Lehmann's bounds on three ¹Σ⁺ levels of NH⁶⁺ at R = 0.8 bohr

Two electrons move in the continuum around fixed nuclei: N and H are a distance R apart, where R = 0.8. In atomic units Ĥ = h₁ + h₂ + 1/r₁₂, with h = −∇²/2 − 7/r_N − 1/r_H. Energies omit the nuclear repulsion, 7/0.8 = 8.75. The point group is C∞v, of whose rotations about the z axis only multiples of 45° are used to sort the states. In the sector ¹Σ⁺ (totally symmetric), the levels are E₀ ≤ E₁ ≤ …, with each multiplet counted once. Enclose the lowest few together.

Energy bounds are rounded outwards (lower ones and ρ down, upper ones up), and certified gaps are rounded up. Heights above E₀ and their percentages come from the printed bounds.

The states of h below −1.7 are counted by the eigenvalues above 1 of its Birman–Schwinger kernel. Expanding that in 1300 Sturmians, with a bound on the rest, shows that eigenvalue number 31 is at most 0.89, so there are only 30: 10×σ + 6×π + 3×δ + φ. Gaussian orbitals |i⟩ approximate those, and 3×π + 5×σ + δ more allow for correlation. Bounds on their residuals prove h ≥ Σ eᵢ|i⟩⟨i| − 1.7(1 − P), where P projects on all 43. These are the main ones used below, with their radius about the centre of charge, their mean inverse distance from each kind of centre (which shows where they sit) and their e:

orbital | √⟨r²⟩ | ⟨1/r_N⟩ | ⟨1/r_H⟩ | e
1σ | 0.266 | 7.00 | 1.25 | −25.754
2σ | 0.745 | 1.78 | 2.06 | −8.005
3σ | 0.906 | 1.79 | 0.80 | −6.913
4σ | 1.4 | 0.99 | 1.25 | −3.826
5σ | 1.7 | 0.83 | 0.87 | −3.531
6σ | 2.0 | 0.82 | 0.49 | −3.201
7σ | 2.7 | 0.54 | 0.64 | −2.108

Without repulsion a configuration has its bare energy, the sum of its e. A state with an electron outside P is only known to lie above −25.754 − 1.7 = −27.454, a ceiling on every bound from these orbitals. Bazley's projection restores part of the repulsion: by Cauchy–Schwarz, 1/r₁₂ is at least the operator that is (Q r₁₂ Q)⁻¹ on a set Q of configurations and 0 elsewhere, so that replacement lowers every level.

Alone in Q, a configuration is lifted by 1/⟨r₁₂⟩, which is less than its true ⟨1/r₁₂⟩, while the others stay at their bare energies. The lowest few are:

sector | configuration | bare | ⟨r₁₂⟩ | bare + 1/⟨r₁₂⟩ | ⟨1/r₁₂⟩
¹Σ⁺ | (1σ)² | −25.754 − 25.754 = −51.508 | 0.3126 | −48.31 | 4.37
¹Σ⁺ | 1σ 2σ | −25.754 − 8.005 = −33.759 | 0.7557 | −32.44 | 1.78
¹Σ⁺ | 1σ 3σ | −25.754 − 6.913 = −32.667 | 0.8124 | −31.44 | 1.73
¹Σ⁺ | 1σ 4σ | −25.754 − 3.826 = −29.580 | 1.310 | −28.82 | 0.996
¹Σ⁺ | 1σ 5σ | −25.754 − 3.531 = −29.285 | 1.622 | −28.67 | 0.819
¹Σ⁺ | 1σ 6σ | −25.754 − 3.201 = −28.955 | 1.789 | −28.40 | 0.797
¹Σ⁺ | 1σ 7σ | −25.754 − 2.108 = −27.862 | 2.566 | −27.47 | 0.537

That projection supplies a ρ ≤ Eₙ. Take the lowest n Ritz functions ψ of K correlated Gaussians, with upper bounds λ and residuals r = (Ĥ − λ)ψ. If their matrix of (Ĥ − x)(Ĥ − ρ) has k negative eigenvalues, then at least k levels lie between x and ρ, so Eₙ₋ₖ > x. That is Lehmann's bound. Even with half its kinetic energy, h is certified to stay above −52. So with T the electrons' kinetic energy and any s > 0, Ĥ + c ≥ (T + s)/2 for c = 104 + s/2. Dividing the product by Ĥ + c gives a weighted bound, in which (ρ + c)μ takes the place of ‖r‖² when x is near λ, for a certified μ ≥ 2⟨r|(T + s)⁻¹|r⟩. For comparison, "one by one" estimates the gap from applying that to single functions from the top down, each taking as its ρ the better of the result for the level above and Bazley's bound on it.

¹Σ⁺ has 15·16/2 (σ⊗σ) + 9·10/2 (π⊗π) + 4·5/2 (δ⊗δ) + 1·2/2 (φ⊗φ) = 176 configurations. With Q made from the lowest orbitals:

orbitals | size of Q | E₀ ≥ | E₁ ≥ | E₂ ≥ | E₃ ≥
1 | 1 | −48.309 | −33.759 | −32.667 | −29.580
2 | 3 | −48.268 | −32.667 | −32.412 | −29.580
4 | 4 | −48.261 | −32.667 | −32.408 | −29.580
5 | 7 | −48.201 | −32.407 | −31.382 | −29.580
8 | 13 | −48.196 | −32.381 | −31.376 | −29.285
13 | 22 | −48.184 | −32.345 | −31.375 | −28.955
18 | 47 | −48.167 | −32.336 | −31.323 | −28.759
30 | 83 | −48.156 | −32.326 | −31.306 | −28.758
35 | 126 | −48.029 | −32.243 | −31.211 | −28.693
43 | 176 | −47.584 | −32.144 | −31.106 | −28.676

Take n = 3, ρ = −28.676, s = 20 and c = 114. In brackets is each Ritz value's gap to its weighted lower bound, with both rounded outwards:

K | λ₀ | λ₁ | λ₂ | seconds
12 | −47.201 (1.042) | −31.725 (15.329) | −30.783 (13.823) | 0.9
24 | −47.264 (0.303) | −32.039 (2.359) | −31.025 (2.294) | 1.7
48 | −47.285 (0.025) | −32.083 (0.316) | −31.054 (0.294) | 3.8
96 | −47.2875 (0.0024) | −32.088 (0.034) | −31.058 (0.031) | 9.4
192 | −47.28769 (0.00025) | −32.0890 (0.0037) | −31.0584 (0.0042) | 28
384 | −47.287710 (0.000023) | −32.08914 (0.00049) | −31.05846 (0.00052) | 100

At K = 384, the certified gaps compare with the estimates from the matrix's diagonal alone:

level | ‖r‖²/(ρ − λ) | unweighted gap | μ(ρ + c)/(ρ − λ) | weighted gap | one by one
E₀ | 12.8/18.611710 ≈ 0.69 | 0.70 | 4.80×10⁻⁶·85.324/18.611710 ≈ 2.2×10⁻⁵ | 0.000023 | 2.6×10⁻⁵
E₁ | 10.9/3.41314 ≈ 3.2 | 4.9 | 1.93×10⁻⁵·85.324/3.41314 ≈ 0.00048 | 0.00049 | 0.0016
E₂ | 14.0/2.38246 ≈ 5.9 | 4.2 | 1.44×10⁻⁵·85.324/2.38246 ≈ 0.00052 | 0.00052 | 0.00052

level | leading configurations (uncertified) | best enclosure | height above E₀
E₀ | (1σ)² over 99% | [−47.287733, −47.287710] | —
E₁ | 1σ 2σ 97% | [−32.08963, −32.08914] | [15.198080, 15.198593] (±0.0017%)
E₂ | 1σ 3σ 96% | [−31.05898, −31.05846] | [16.228730, 16.229273] (±0.0017%)